Concavity in a coupling for the four-state quantum Potts model on two triangles that share a side

The bonds ⟨ij⟩ are 1–2, 1–3, 2–3, 2–4, 3–4. Each site has one of four colours. A bond with equal colours has energy J, and each change of one site's colour has amplitude −h. Bound the lowest eigenvalue E(J) over the whole range given, and at its midpoint the ground-state mean O of dH/dJ, which is the number of bonds with equal colours.
  (a) h = 3 on sites 1, 4 and 1 elsewhere; 1 ≤ J ≤ 5
  (b) h = 1; 3 ≤ J ≤ 5
  (c) h = 1 on sites 1, 4 and 2 elsewhere; −6 ≤ J ≤ −2

Bounds are rounded outwards (lower ones down, upper ones up). Percentages come from the rounded numbers as printed.

(a) No off-diagonal element is positive, so by Perron–Frobenius some ground state is nonnegative and has every symmetry. Up to the site permutations (1 4) and (2 3), and renaming the colours, the amplitudes (with their weights) are ψ₁ on AAAA (4), ψ₂ on AAAB (24), ψ₃ on AABA (24), ψ₄ on AABB (24), ψ₅ on AABC (96), ψ₆ on ABBA (12), ψ₇ on ABBC (24), ψ₈ on ABCA (24), ψ₉ on ABCD (24). The weight w counts the configurations that share an amplitude. H is symmetric for the squared norm Σ wψ², and ⟨H⟩ = Σ wψ(Hψ)/Σ wψ². On the amplitudes, H acts as
  (Hψ)₁ = 5Jψ₁ − 18ψ₂ − 6ψ₃
  (Hψ)₂ = −3ψ₁ + (−6 + 3J)ψ₂ − 2ψ₄ − 4ψ₅ − 3ψ₆ − 6ψ₇
  (Hψ)₃ = −ψ₁ + (−2 + 2J)ψ₃ − 6ψ₄ − 12ψ₅ − ψ₆ − 2ψ₈
  (Hψ)₄ = −2ψ₂ − 6ψ₃ + 2Jψ₄ − 16ψ₅
  (Hψ)₅ = −ψ₂ − 3ψ₃ − 4ψ₄ + (−8 + J)ψ₅ − ψ₇ − 3ψ₈ − 4ψ₉
  (Hψ)₆ = −6ψ₂ − 2ψ₃ + Jψ₆ − 12ψ₇ − 4ψ₈
  (Hψ)₇ = −6ψ₂ − 4ψ₅ − 6ψ₆ + (−6 + J)ψ₇ − 2ψ₉
  (Hψ)₈ = −2ψ₃ − 12ψ₅ − 2ψ₆ − 2ψ₈ − 6ψ₉
  (Hψ)₉ = −16ψ₅ − 2ψ₇ − 6ψ₈

For any positive ψ, the lowest level is a weighted average of the entry-by-entry ratios Hψ/ψ, as the overlap of ψ with that nonnegative ground state shows. So the least ratio is a lower bound (Barta). Barta's bound at the two ends:
  at J = 1, ψ = (37, 41, 46, 46, 49, 46, 46, 52, 52) gives Hψ = (−829, −936, −1051, −1050, −1116, −1052, −1052, −1188, −1188) and E ≥ −526/23 ≥ −22.87
  at J = 5, ψ = (9, 14, 21, 21, 28, 23, 23, 38, 38) gives Hψ = (−153, −262, −402, −392, −534, −439, −433, −728, −722) and E ≥ −364/19 ≥ −19.16
A minimum of linear functions is concave, so in between E lies above the chord through these bounds: E ≥ −23.7975 + 0.9275J.

The trial state (5, 7, 10, 10, 12, 10, 10, 14, 14) gives
  E ≤ [−3720 − 36120 − 64080 − 63840 − 323712 − 28560 − 57120 − 99456 − 99456 + (500 + 3528 + 4800 + 4800 + 13824 + 1200 + 2400)J]/(100 + 1176 + 2400 + 2400 + 13824 + 1200 + 2400 + 4704 + 4704) = (−776064 + 31052J)/32908,
so −21.015 ≤ E(3) ≤ −20.75. The midpoint's ground state is a trial state at both ends, so E(midpoint ± s) ≤ E(midpoint) ± sO. Thus (−19.16 + 20.75)/2 ≤ O ≤ (−20.75 + 22.87)/2, or 0.795 ≤ O ≤ 1.060. Numerically (uncertified) E(3) ≈ −20.759 and O ≈ 0.940, so the range is 28% of |O|.

(b) Now
  (Hψ)₁ = 5Jψ₁ − 6ψ₂ − 6ψ₃
  (Hψ)₂ = −ψ₁ + (−2 + 3J)ψ₂ − 2ψ₄ − 4ψ₅ − ψ₆ − 2ψ₇
  (Hψ)₃ = −ψ₁ + (−2 + 2J)ψ₃ − 2ψ₄ − 4ψ₅ − ψ₆ − 2ψ₈
  (Hψ)₄ = −2ψ₂ − 2ψ₃ + 2Jψ₄ − 8ψ₅
  (Hψ)₅ = −ψ₂ − ψ₃ − 2ψ₄ + (−4 + J)ψ₅ − ψ₇ − ψ₈ − 2ψ₉
  (Hψ)₆ = −2ψ₂ − 2ψ₃ + Jψ₆ − 4ψ₇ − 4ψ₈
  (Hψ)₇ = −2ψ₂ − 4ψ₅ − 2ψ₆ + (−2 + J)ψ₇ − 2ψ₉
  (Hψ)₈ = −2ψ₃ − 4ψ₅ − 2ψ₆ − 2ψ₈ − 2ψ₉
  (Hψ)₉ = −8ψ₅ − 2ψ₇ − 2ψ₈

Barta's bound at the two ends:
  at J = 3, ψ = (13, 22, 30, 29, 40, 42, 40, 59, 57) gives Hψ = (−117, −199, −271, −250, −363, −374, −362, −536, −518) and E ≥ −518/57 ≥ −9.09
  at J = 5, ψ = (5, 10, 16, 14, 24, 26, 24, 46, 43) gives Hψ = (−31, −73, −119, −104, −186, −202, −182, −358, −332) and E ≥ −179/23 ≥ −7.79
The chord gives E ≥ −11.04 + 0.65J.

The trial state (2, 4, 6, 5, 8, 9, 8, 14, 13) gives
  E ≤ [−480 − 7392 − 13392 − 10080 − 76800 − 11664 − 19200 − 38976 − 33696 + (80 + 1152 + 1728 + 1200 + 6144 + 972 + 1536)J]/(16 + 384 + 864 + 600 + 6144 + 972 + 1536 + 4704 + 4056) = (−211680 + 12812J)/19276,
so −8.440 ≤ E(4) ≤ −8.32. The ends then give (−7.79 + 8.32) ≤ O ≤ (−8.32 + 9.09), or 0.530 ≤ O ≤ 0.770. Numerically E(4) ≈ −8.328 and O ≈ 0.662, so the range is 36% of |O|.

(c) Now
  (Hψ)₁ = 5Jψ₁ − 6ψ₂ − 12ψ₃
  (Hψ)₂ = −ψ₁ + (−2 + 3J)ψ₂ − 4ψ₄ − 8ψ₅ − ψ₆ − 2ψ₇
  (Hψ)₃ = −2ψ₁ + (−4 + 2J)ψ₃ − 2ψ₄ − 4ψ₅ − 2ψ₆ − 4ψ₈
  (Hψ)₄ = −4ψ₂ − 2ψ₃ + 2Jψ₄ − 12ψ₅
  (Hψ)₅ = −2ψ₂ − ψ₃ − 3ψ₄ + (−6 + J)ψ₅ − 2ψ₇ − ψ₈ − 3ψ₉
  (Hψ)₆ = −2ψ₂ − 4ψ₃ + Jψ₆ − 4ψ₇ − 8ψ₈
  (Hψ)₇ = −2ψ₂ − 8ψ₅ − 2ψ₆ + (−2 + J)ψ₇ − 4ψ₉
  (Hψ)₈ = −4ψ₃ − 4ψ₅ − 4ψ₆ − 4ψ₈ − 2ψ₉
  (Hψ)₉ = −12ψ₅ − 4ψ₇ − 2ψ₈

Barta's bound at the two ends:
  at J = −6, ψ = (42, 6, 7, 3, 2, 3, 2, 2, 2) gives Hψ = (−1380, −197, −224, −98, −64, −82, −58, −60, −36) and E ≥ −230/7 ≥ −32.86
  at J = −2, ψ = (56, 36, 33, 31, 26, 26, 25, 23, 22) gives Hψ = (−1172, −752, −686, −646, −545, −540, −520, −476, −458) and E ≥ −545/26 ≥ −20.97
The chord gives E ≥ −15.025 + 2.9725J.

The trial state (14, 4, 4, 3, 2, 2, 2, 2, 1) gives
  E ≤ [−4032 − 5376 − 6720 − 3456 − 8064 − 1152 − 1728 − 2016 − 864 + (3920 + 1152 + 768 + 432 + 384 + 48 + 96)J]/(784 + 384 + 384 + 216 + 384 + 48 + 96 + 96 + 24) = (−33408 + 6800J)/2416,
so −26.915 ≤ E(−4) ≤ −25.08. The ends then give (−20.97 + 25.08)/2 ≤ O ≤ (−25.08 + 32.86)/2, or 2.055 ≤ O ≤ 3.890. Numerically E(−4) ≈ −25.183 and O ≈ 2.864, so the range is 64% of |O|.